The ground-state spin of Ni₈ as a cubane with a dangling site on each vertex

All 8 sites are Ni²⁺ (s = 1). H = Σ J Sᵢ·Sⱼ over 10 bonds (model values, cm⁻¹):
J = 20 on 1–2, 1–3, 1–4, 2–3, 2–4, 3–4
J = 4 on 1–5, 2–6, 3–7, 4–8
Without diagonalizing, which total spin from 0 to 8 has the least energy E(S)? M is the total Sᶻ.

Bounds are rounded outwards (lower ones down, upper ones up) unless marked “about”. Differences and the percentage come from the printed bounds.

Lieb–Mattis fails on the loop 1–2–3–1, with its 3 antiferromagnetic bonds. A best collinear state turns 3, 4, 5, 6 down and frustrates 1–2, 3–4, for an energy −136 + 2×40 = −56 and |M| = 0.

S(A) sums the spins on the sites A, and a ⊗ b → c gives the sizes of two spins and of their sum. In a coupled state Sᵢ acts as gᵢS(A) (projection theorem), with g = 1 at first. Joining A to B adds the energy K times the product S(A)·S(B), where K = Σ J gᵢgⱼ over the bonds between them:
  Align S(1,3) to 2: g = 1/2, inner bonds 20×1 = 20.
  Align S(5,7) to 2: g = 1/2.
  S(1,3) with S₂, 2 ⊗ 1 → 1: product (2 − 6 − 2)/2 = −3, K = 2×20×(1/2) = 20, energy −60; g scales by (6 − 3)/2 = 3/2 and −1/2.
  S(5,7) with S₆, 2 ⊗ 1 → 1: product (2 − 6 − 2)/2 = −3, K = 0, energy 0; g scales by (6 − 3)/2 = 3/2 and −1/2.
  S₄ with S(5,6,7), 1 ⊗ 1 → 2: product (6 − 2 − 2)/2 = 1, K = 0, energy 0; g scales by 1/2 and 1/2.
  S(1,2,3) with S(4,5,6,7), 1 ⊗ 2 → 1: product (2 − 2 − 6)/2 = −3, K = 2×20×(1/2)×(3/4) + 2×4×(3/8)×(3/4) + 20×(−1/2)×(1/2) + 4×(−1/2)×(−1/4) = 12.75, energy −38.25; g scales by (2 − 3)/2 = −1/2 and 3/2.
  S(1…7) with S₈, 1 ⊗ 1 → 0: product (0 − 2 − 2)/2 = −2, K = 4×(3/4) = 3, energy −6.
So min E ≤ 20 − 60 − 38.25 − 6 = −84.25, with S = 0. A matrix-product state certifies E(0) ≤ −90.907. Any sector with a lower bound above that is out.

Split H − 28M into solvable pieces, whose minima add up to a lower bound. M′ is a piece's own M:
  4 S₁·S₅ − 8M′ is least at 1 ⊗ 1 → 1: 4×(−1) − 8×1 = −12; likewise S₂·S₆, S₃·S₇ and S₄·S₈
  10 S(1,2,3,4)² − 20M′ is least at spin 0: 10×0 − 20×0 = 0
The pieces' fields total 20 + 8 = 28 on 1, 2, 3, 4; 8 on 5, 6, 7, 8. The field missing on single spins costs at most 4×20×1 = 80. Subtract the squares' s(s+1) terms, 80. The sum is −4×12 − 80 − 80 = −208, so at M = S, E(S) ≥ −208 + 28S. That reaches −90.907 at S ≈ 4.18, and excludes S ≥ 5.

A moment bound minimizes ⟨H⟩ requiring only ⟨O†O⟩ ≥ 0 for spin polynomials O of a given degree (at degree 3, scalars and vectors on connected sites), and that S² acts as S(S+1) in the moments used. Optimality adds two facts about a sector's lowest state: ⟨[H, Sᵢ·Sⱼ×Sₖ]⟩ = 0, and ⟨[O, [H, O]]⟩ ≥ 0 for O = Σ c Sᵢ·Sⱼ. Certified bounds on E(S) (costs are for S = 0), with a dash where one wasn't run:
S | multiplets | degree 1 (4 moments, <0.1 s) ≥ | degree 2 (36, <0.1 s) ≥ | + optimality (36, 0.1 s) ≥ | + degree 3 (83, 0.1 s) ≥ | trial ≤
0 | 91 | −112.001 | −92.861 | −92.791 | −91.390 | −90.907
1 | 232 | −110.984 | −92.342 | −92.305 | −90.808 | −89.362
2 | 280 | −108.847 | −91.210 | −90.955 | −89.352 | –
3 | 238 | −105.319 | −88.796 | – | – | –
4 | 154 | −99.772 | −82.397 | – | – | –
The spins not listed are already excluded.

Degree 1 removes none; degree 2 removes S = 3 and 4; optimality removes none; degree 3 removes S = 1 and 2. E(0) is enclosed to 0.483 cm⁻¹ (0.53% of 90.907). So the ground state has S = 0, as the collinear state suggests. The lowest level of another spin lies between −90.808 + 90.907 = 0.099 and −89.362 + 91.39 = 2.028 cm⁻¹ higher. In H − hM, no higher spin crosses before h = 0.099 cm⁻¹, about 0.11 T at g = 2 (0.9337 cm⁻¹ per tesla).

Uncertified, symmetrized ⟨Sᵢ·Sⱼ⟩ at S = 0 in the last relaxation (trial state in brackets), for one bond of each symmetry class: −0.60 (−0.60) on 1–2, −1.21 (−1.20) on 1–5.